CH₃ torsion in 2,5-difluorotoluene: the A–E splitting

The CH₃ group of 2,5-difluorotoluene (SMILES Cc1cc(F)ccc1F) turns about its C–C bond. In cm⁻¹, on 2π-periodic functions,

H = −5.36 d²/dφ² + V, V = 218(1 − cos 3φ)/2 − 5(1 − cos 6φ)/2.

V was fitted to MP2/def2-TZVP energies along a relaxed scan, and F = 5.36 comes from the reduced moment of inertia; the rounded numbers define H.

H mixes the waves exp(imφ) only within a class of m modulo 3. Let E_A and E_E be the lowest levels for m ≡ 0 and m ≡ 1, and bound δ = E_E − E_A. All claims are about this model, not about experiment.

Bounds, including derived ones, are rounded outwards (lower ones down, upper ones up). Widths, ratios and the difference of two Ritz values come from the printed numbers.

With c = cos 3φ, V = 104 − 109c + 5c² ≥ 0. The positive function exp(bc) has local energy Hψ/ψ = V + 48.24(bc − b²(1 − c²)). At b = 0.9 that is 64.9256 − 65.584c + 44.0744c², least at c = 0.744, so by Barta's inequality both levels are at least 40.52.

In plane waves the diagonal is 5.36m² + 106.5, and m is coupled to m ± 3 by −54.5 and to m ± 6 by 1.25. For E_E keep the 3 waves m = −2, 1, 4, whose diagonal entries are 127.94, 111.86, 192.26. The lowest eigenvector of this block is about (0.554, 0.777, 0.297), and gives E_E ≤ 52.2.

Since V ≥ 0 and E_E ≤ 52.2, on the omitted waves H − E_E is at least the diagonal matrix 5.36m² − 52.2, which is 81.8 at m = −5, 210.44 at m = 7, 290.84 at m = −8 and 483.8 at m = 10, and larger beyond. Eliminating them (a Schur complement) therefore takes at most Σₘ H_am H_mb/(5.36m² − 52.2) from the block, as a matrix in a and b. The corners lose 54.5²/81.8 + 1.25²/290.84 = 36.316 at m = −2 and 54.5²/210.44 + 1.25²/483.8 = 14.118 at m = 4; the off-diagonal entries beside them lose −0.833 and −0.324, and the diagonal loses 0.0265 at m = 1. With 38.0 subtracted from its diagonal, the lowered block has the positive pivots 53.62, 20.12, 0.91. So E_E ≥ 38.0.

Keeping more waves of least |m| in each class gives:

waves | E_A | E_E | δ | width/final δ | time
1 | ≤ 106.5 | ≤ 111.9 | no bound | – | 1 ms
3 | [43.08, 50.30] | [38.0, 52.2] | [−13, 10] | 170 | 10 ms
5 | [46.286, 46.387] | [46.37, 46.63] | [−0.02, 0.35] | 2.7 | 20 ms
7 | [46.30816, 46.30856] | [46.4429, 46.4444] | [0.1343, 0.1363] | 0.015 | 30 ms
9 | [46.3082128, 46.3082132] | [46.4431312, 46.4431334] | [0.1349180, 0.1349206] | 1.9×10⁻⁵ | 40 ms

With 1 wave the omitted floor, 48.24 at |m| = 3, is not above the rounded upper bound 106.5, so E_A has no Schur bound. Barta's bound misses E_A by 5.8, or 43 times δ, and the Schur bound overtakes it with 3 waves. The two levels' brackets separate with 7 waves. The difference of two Ritz values is no bound: with 3 waves it is 1.9. For 2,5-difluorotoluene the splitting is 4.0447 to 4.0449 GHz, 0.0252 of the free rotor's value 5.36 cm⁻¹.

Changing one thing at a time:

change | waves | E_A | δ | lower end/0.1349180
CD₃ (F = 2.71) | 13 | [33.554, 33.555] | [0.003907, 0.003908] | 0.0290
CT₃ (F = 1.83) | 13 | [27.765, 27.766] | [0.0002786, 0.0002788] | 0.00206
cos 6φ term dropped | 9 | [47.952, 47.953] | [0.128758, 0.128771] | 0.954
coefficient 218 lowered to 190 | 9 | [42.759, 42.760] | [0.2115, 0.2116] | 1.57
coefficient 218 raised to 250 | 11 | [50.066, 50.067] | [0.08267, 0.08268] | 0.613

Without the term in cos 6φ H is Mathieu's operator with q = 218/48.24 ≈ 4.51907. The deep-well formula 289.44·√(2/π)·q^(3/4)·exp(−4√q) gives 0.1452, which is 1.13 times the certified 0.128758.

Gaps and ratios use the printed bounds unless stated. Intermediate decimals and uncertified values are each rounded from full precision. The final splitting is the row with 9 waves.